Temple's bound for H₆⁵⁺ as a piece of the face-centred cubic lattice

Nuclei 1–6, each of charge 1, are fixed at (0,0,0), (0,1,1), (0,2,0), (1,0,1), (1,1,2) and (2,0,0), in units of 4/√2. An electron in ℝ³, at distances r₁, …, r₆ from them, has H = −½Δ − 1/r₁ − … − 1/r₆ in atomic units. We enclose its ground energy E from a trial function's mean ⟨H⟩ and variance σ².

Bounds are rounded outwards (lower ones down, upper ones up), and gaps come from the printed numbers. Each basis's ⟨H⟩ and Eckart's numerator are rounded up, and ρ and Eckart's denominator down.

The point group Cs makes the sites within {2,4} and {3,6} equivalent. The distances, which the sums use unrounded, are
site | to 1 | to 2 | to 3 | to 4 | to 5 | to 6 | others' charge/distance, summed | ⟨H⟩ in its 1s orbital
1 | 0 | 4 | 5.66 | 4 | 6.93 | 5.66 | 0.998 | −1.50
2 | 4 | 0 | 4 | 4 | 4 | 6.93 | 1.14 | −1.64
3 | 5.66 | 4 | 0 | 6.93 | 6.93 | 8 | 0.840 | −1.34
5 | 6.93 | 4 | 6.93 | 4 | 0 | 6.93 | 0.933 | −1.43

The ground state has no node, so the group leaves it unchanged, and all trial functions below are invariant too. If ρ is at most the next level of that symmetry, then ⟨(H−E)(H−ρ)⟩ ≥ 0, so E ≥ ⟨H⟩ − σ²/(ρ − ⟨H⟩) once ⟨H⟩ < ρ. Birman–Schwinger with N Sturmian shells on each of the 6 sites and a bounded tail certifies these floors under the first three such levels:
N | lowest | second | third | time
2 | −3.56 | −3.56 | −3.56 | 30 ms
4 | −2.06 | −2.02 | −2.02 | 60 ms
6 | −1.80 | −1.63 | −1.60 | 0.1 s
8 | −1.76 | −1.55 | −1.48 | 0.7 s
10 | −1.741 | −1.525 | −1.446 | 4.0 s
So take ρ = −1.53.

As a first trial function u, add up
3e^(−0.6r₁²);
2e^(−0.08rᵢ²) + 10e^(−0.6rᵢ²) for i = 2,4;
e^(−0.6rᵢ²) for i = 3,6;
2e^(−0.6r₅²).
With T = −½Δ and V = T − H, normalized u has ⟨T⟩ = 0.340, ⟨V⟩ = 1.993, ‖Tu‖² = 0.412, 2⟨Tu,Vu⟩ = 1.942 and ⟨V²⟩ = 4.568. So ⟨H⟩ is in [−1.654, −1.653] and σ² = ‖Hu‖² − ⟨H⟩² ≈ 0.412 − 1.942 + 4.568 − 2.734, from unrounded integrals, is at most 0.305, which gives E ≥ −1.654 − 0.305/0.123 ≥ −4.14.

Now give each site Gaussians with exponents 0.015×2.5ʲ, j = 0–31 for s, 1–10 for p, 1–6 for d and 2–4 for f, and keep their combinations of that symmetry; the interval integrals take 17 s. Temple uses the Ritz vector, and Lehmann's bound is Temple's maximized over the basis, which grows in j or in angular momentum, whichever gives the smaller σ². The split is the percentage of σ² within 0.15 of a site, from 0.15 to 1.5, and beyond 1.5 (uncertified).
basis | size | ⟨H⟩ | σ² ≤ | split | Temple | Lehmann | its gap/(−E)
s, j≤3 | 16 | −1.642 | 0.222 | 35/51/14 | −3.63 | −3.45 | 105%
sp, j≤3 | 46 | −1.676 | 0.184 | 39/53/8 | −2.94 | −2.72 | 60%
sp, j≤6 | 88 | −1.726 | 0.172 | 86/13/1 | −2.61 | −2.33 | 35%
sp, j≤10 | 144 | −1.728 | 0.0381 | 95/2/3 | −1.93 | −1.90 | 9.9%
sp, j≤15 | 164 | −1.7289 | 0.00539 | 71/8/21 | −1.756 | −1.755 | 1.5%
sp, j≤20 | 184 | −1.72898 | 0.00205 | 23/22/55 | −1.7393 | −1.7377 | 0.50%
spd, j≤20 | 280 | −1.72978 | 0.000560 | 70/7/23 | −1.7326 | −1.7325 | 0.16%
spd, j≤25 | 300 | −1.729784 | 0.000209 | 20/20/60 | −1.73084 | −1.73072 | 0.054%
spdf, j≤25 | 366 | −1.729832 | 6.57×10⁻⁵ | 60/12/28 | −1.73017 | −1.73013 | 0.017%
spdf, j≤31 | 390 | −1.729832 | 2.91×10⁻⁵ | 10/28/62 | −1.72998 | −1.72995 | 0.0068%
In the last row Temple's bound is 2.91×10⁻⁵/0.200 ≈ 0.00015 under ⟨H⟩, and beats the Sturmian floor −1.741.

Raising the top exponent from 143 to 13970 divides σ² by 7.1 and lifts Temple's bound by 0.17, while the unrounded ⟨H⟩ moves by 1×10⁻⁵. A missing cusp costs variance in proportion to (charge × ψ)² at the site. The best ψ has |ψ| = 0.13 at {1}, |ψ| = 0.34 at {2,4}, |ψ| = 0.028 at {3,6} and |ψ| = 0.083 at {5}, which, counting every site, predicts shares of 6%, 90%, 1% and 3% (rounded to total 100%); within 0.15 of the sites, the row sp, j≤10 has 6%, 90%, 1% and 3%.

Leaving out some of the 390 functions moves the two unrounded bounds as follows:
left out | ⟨H⟩ rises by | Lehmann falls by
j>10 | 9.6×10⁻⁶ | 0.16
exponents up to 0.0375 | 3.7×10⁻⁷ | 4.2×10⁻⁶
p | 0.0020 | 0.020
d | 0.00056 | 0.0042
f | 4.8×10⁻⁵ | 0.00058
those on {1} | 0.0040 | 0.0029
those on {2,4} | 0.080 | 0.33
those on {3,6} | 0.00050 | 0.0016
those on {5} | 0.0018 | 0.0024

The second level's floor from N = 4, −2.02, is under E itself and can't serve as ρ. With ρ = −1.63 from N = 6, Temple's last gap would be 0.00029 in place of 0.00015. Ignoring symmetry, ρ couldn't exceed the first excited level, about −1.594 (uncertified), which would widen the gap at least 1.4-fold. Lehmann's method with two levels under ρ = −1.45 gives E ≥ −1.72992. Its floor for the second level of this symmetry, with the second Ritz value, puts that level in [−1.50514, −1.50476], which is [0.22469, 0.22516] above E. By Eckart's inequality, at most (⟨H⟩ − E)/(ρ − E) ≤ 8.8×10⁻⁵/0.199 ≤ 0.00045 of the last Ritz vector's squared norm lies outside the true state. Altogether −1.72992 ≤ E ≤ −1.729832.